Ground-state bootstrap of an anharmonic well in a magnetic field

A spinless particle of unit mass and charge moves in ℝ², with ħ = 1, in a uniform field B = 2 across the plane. H = ½(p − A)² + V, with A = ½B(−y, x) and
  V = −2(x² + y²) − (x² + y²)² − 0.5x²y² + 0.25(x² + y²)³.
Bound the ground energy E₀ on both sides.

Bounds, including those on V and trial energies, are rounded outwards (lower ones down, upper ones up). Widths, growth factors and percentages come from the printed numbers, and keep two significant digits.

Expanded,
  H = 0.5p_x² + 0.5p_y² − xp_y + yp_x + 0.25x⁶ + 0.75x⁴y² + 0.75x²y⁴ + 0.25y⁶ − x⁴ − 2.5x²y² − y⁴ − 1.5x² − 1.5y².
Means are averaged over the symmetries (x, y) → (−x, −y); y → −y with complex conjugation; (x, y) → (y, −x). The equations of motion are
  i[H, x] = p_x + y
  i[H, y] = p_y − x
  i[H, p_x] = p_y − 1.5x⁵ − 3x³y² − 1.5xy⁴ + 4x³ + 5xy² + 3x
  i[H, p_y] = −p_x − 1.5x⁴y − 3x²y³ − 1.5y⁵ + 5x²y + 4y³ + 3y
and stationarity gives
  O = xp_x: ⟨p_x²⟩ + ⟨xp_y⟩ + ⟨yp_x⟩ − 1.5⟨x⁶⟩ − 3⟨x⁴y²⟩ − 1.5⟨x²y⁴⟩ + 4⟨x⁴⟩ + 5⟨x²y²⟩ + 3⟨x²⟩ = 0
  O = yp_y: ⟨p_y²⟩ − ⟨xp_y⟩ − ⟨yp_x⟩ − 1.5⟨x⁴y²⟩ − 3⟨x²y⁴⟩ − 1.5⟨y⁶⟩ + 5⟨x²y²⟩ + 4⟨y⁴⟩ + 3⟨y²⟩ = 0
No operator lowers the ground energy, so ⟨O†[H, O]⟩ ≥ 0:
  O = x − iy: −⟨xp_y⟩ + ⟨yp_x⟩ + ⟨x²⟩ + ⟨y²⟩ + 1 ≥ 0
  O = p_x + ip_y: −⟨p_x²⟩ − ⟨p_y²⟩ + 1.5⟨x⁵p_y⟩ − 1.5⟨x⁴yp_x⟩ + 3⟨x³y²p_y⟩ − 3⟨x²y³p_x⟩ + 1.5⟨xy⁴p_y⟩ − 1.5⟨y⁵p_x⟩ − 4⟨x³p_y⟩ + 5⟨x²yp_x⟩ − 5⟨xy²p_y⟩ + 4⟨y³p_x⟩ − 3⟨xp_y⟩ + 3⟨yp_x⟩ + 4.5⟨x⁴⟩ + 9⟨x²y²⟩ + 4.5⟨y⁴⟩ − 8.5⟨x²⟩ − 8.5⟨y²⟩ − 3 ≥ 0
  O = p_x − ip_y: ⟨p_x²⟩ + ⟨p_y²⟩ − 1.5⟨x⁵p_y⟩ + 1.5⟨x⁴yp_x⟩ − 3⟨x³y²p_y⟩ + 3⟨x²y³p_x⟩ − 1.5⟨xy⁴p_y⟩ + 1.5⟨y⁵p_x⟩ + 4⟨x³p_y⟩ − 5⟨x²yp_x⟩ + 5⟨xy²p_y⟩ − 4⟨y³p_x⟩ + 3⟨xp_y⟩ − 3⟨yp_x⟩ + 4.5⟨x⁴⟩ + 9⟨x²y²⟩ + 4.5⟨y⁴⟩ − 8.5⟨x²⟩ − 8.5⟨y²⟩ − 3 ≥ 0
  O = p_x − ix: −⟨p_x²⟩ + ⟨xp_y⟩ − ⟨yp_x⟩ − 1.5⟨x⁶⟩ − 3⟨x⁴y²⟩ − 1.5⟨x²y⁴⟩ + 7.75⟨x⁴⟩ + 9.5⟨x²y²⟩ + 0.75⟨y⁴⟩ − 3⟨x²⟩ − 2.5⟨y²⟩ − 1 ≥ 0
  O = p_y − iy: −⟨p_y²⟩ + ⟨xp_y⟩ − ⟨yp_x⟩ − 1.5⟨x⁴y²⟩ − 3⟨x²y⁴⟩ − 1.5⟨y⁶⟩ + 0.75⟨x⁴⟩ + 9.5⟨x²y²⟩ + 7.75⟨y⁴⟩ − 2.5⟨x²⟩ − 3⟨y²⟩ − 1 ≥ 0
Products of x and p are Weyl-ordered.

The lowest Landau level and V ≥ −10.139, which a sum of squares proves, give E₀ ≥ −9.139. With mixed moments, H equals −8 + Σ v†Gv, where the positive pivots of G's Gaussian elimination show that it is a sum of squares:
  v = (y², x², 1), G = [0.8364, 0.327, −2.3071; 0.327, 0.1334, −0.9103; −2.3071, −0.9103, 6.4336], pivots ≈ 0.84, 0.0056, 0.057
    v†Gv = 0.1334x⁴ + 0.654x²y² + 0.8364y⁴ − 1.8206x² − 4.6142y² + 6.4336
  v = (p_y, ip_x, iy³, ix²y, x³, iy, x), G = [0.5, −0.1859, −0.3256, −0.5052, 0, 1.027, −0.5; −0.1859, 0.5, 0, 0, 0.3224, 0.5, −0.5394; −0.3256, 0, 0.25, 0.375, −0.09059, −0.9182, 0.5294; −0.5052, 0, 0.375, 0.75, −0.1406, −1.577, 0.8215; 0, 0.3224, −0.09059, −0.1406, 0.25, 0.6597, −0.5667; 1.027, 0.5, −0.9182, −1.577, 0.6597, 4.091, −2.511; −0.5, −0.5394, 0.5294, 0.8215, −0.5667, −2.511, 1.793], pivots ≈ 0.50, 0.43, 0.0040, 0.15, 0.0088, 0.0058, 0.0064
    v†Gv = 0.5p_x² + 0.5p_y² − xp_y + yp_x + 0.25x⁶ + 0.75x⁴y² + 0.75x²y⁴ + 0.25y⁶ − 1.1334x⁴ − 3.154x²y² − 1.8364y⁴ + 0.3206x² + 3.1142y² + 1.5664
So E₀ ≥ −8.

By themselves, squares O†O with O above weight 3 add nothing, since their leading terms can't cancel. They count in the rows that impose both ⟨O†O⟩ ≥ 0 and ⟨O†[H, O]⟩ ≥ 0. The weights are 1 for x and y and 3 for each momentum. The table has the least and greatest ⟨H⟩ that the constraints allow, for all O up to a weight, from exactly checked semidefinite duals. The width between them is relative to E₀ − min V ≈ 4.04.

constraints | free moments | lower | upper | width | seconds
squares only | 9 | −7.27 | none | — | 0.04
both, weight 3 | 11 | −7.27 | −1.07 | 1.5 | 0.1
both, weight 4 | 18 | −6.30 | −2.36 | 0.98 | 0.2
both, weight 5 | 28 | −6.176 | −5.11 | 0.26 | 0.4
both, weight 6 | 37 | −6.1082 | −5.56 | 0.14 | 1
both, weight 7 | 52 | −6.1043 | −6.005 | 0.025 | 3
both, weight 8 | 67 | −6.1041 | −6.036 | 0.017 | 9
both, weight 9 | 86 | −6.1038 | −6.067 | 0.0091 | 27
both, weight 10 | 106 | −6.10035 | −6.072 | 0.0070 | 76

A trial state with 46 oscillator states a mode gives E₀ ≤ −6.09975. With constraints left out at weight 8, each bound's distance from the opposite end of the best interval, [−6.10035, −6.09975], grows by the factor in brackets:

restriction | lower | upper
momenta appear in no product | −6.26 (×37) | −3.24 (×44)
no product of two momenta | −6.1048 (×1.2) | −5.92 (×2.8)
no O above weight 3 mixes variables | −6.23 (×30) | −3.86 (×35)
⟨O†[H, O]⟩ ≥ 0 only to weight 7, stationarity kept | −6.1041 (×1.0) | −6.033 (×1.0)
⟨O†O⟩ only to weight 7 | −6.1042 (×1.0) | −6.025 (×1.2)

With ⟨H⟩ at most the trial state's energy, the constraints bound other means, beside uncertified values.

mean of | certified at weight 8 | an optimum with squares only
L = xp_y − yp_x | [2.73, 3.05] | 3.18
x² + y² | [3.210, 3.250] | 3.52
(x² + y²)² | [11.31, 11.56] | 12.39

The trial states (x + iy)ᵐ exp(−(x² + y²)/4v) have energies
  m = 0: 0.25/v − 3v − 8.5v² + 12v³ ≤ −1.866 at v = 0.63
  m = 1: 0.5/v − 1 − 6v − 25.5v² + 48v³ ≤ −3.405 at v = 0.47
  m = 2: 0.75/v − 2 − 9v − 51v² + 120v³ ≤ −4.226 at v = 0.38
  m = 3: 1/v − 3 − 12v − 85v² + 240v³ ≤ −4.561 at v = 0.33
  m = 4: 1.25/v − 4 − 15v − 127.5v² + 420v³ ≤ −4.519 at v = 0.29
At B = 0, weight 8 and a trial state put the ground energy in [−6.289725, −6.289715], so the diamagnetic shift is in [0.189365, 0.189975]. Keeping the zero-field state adds B²⟨x² + y²⟩/8 ≈ 1.59, which is 740% above the shift's upper bound. In other fields, at weight 8:

B | E₀ | ⟨xp_y − yp_x⟩
1 | [−6.240, −6.177] | [0.99, 1.85]
3 | [−5.905, −5.832] | [4.05, 4.85]
4 | [−5.656, −5.583] | [5.68, 6.43]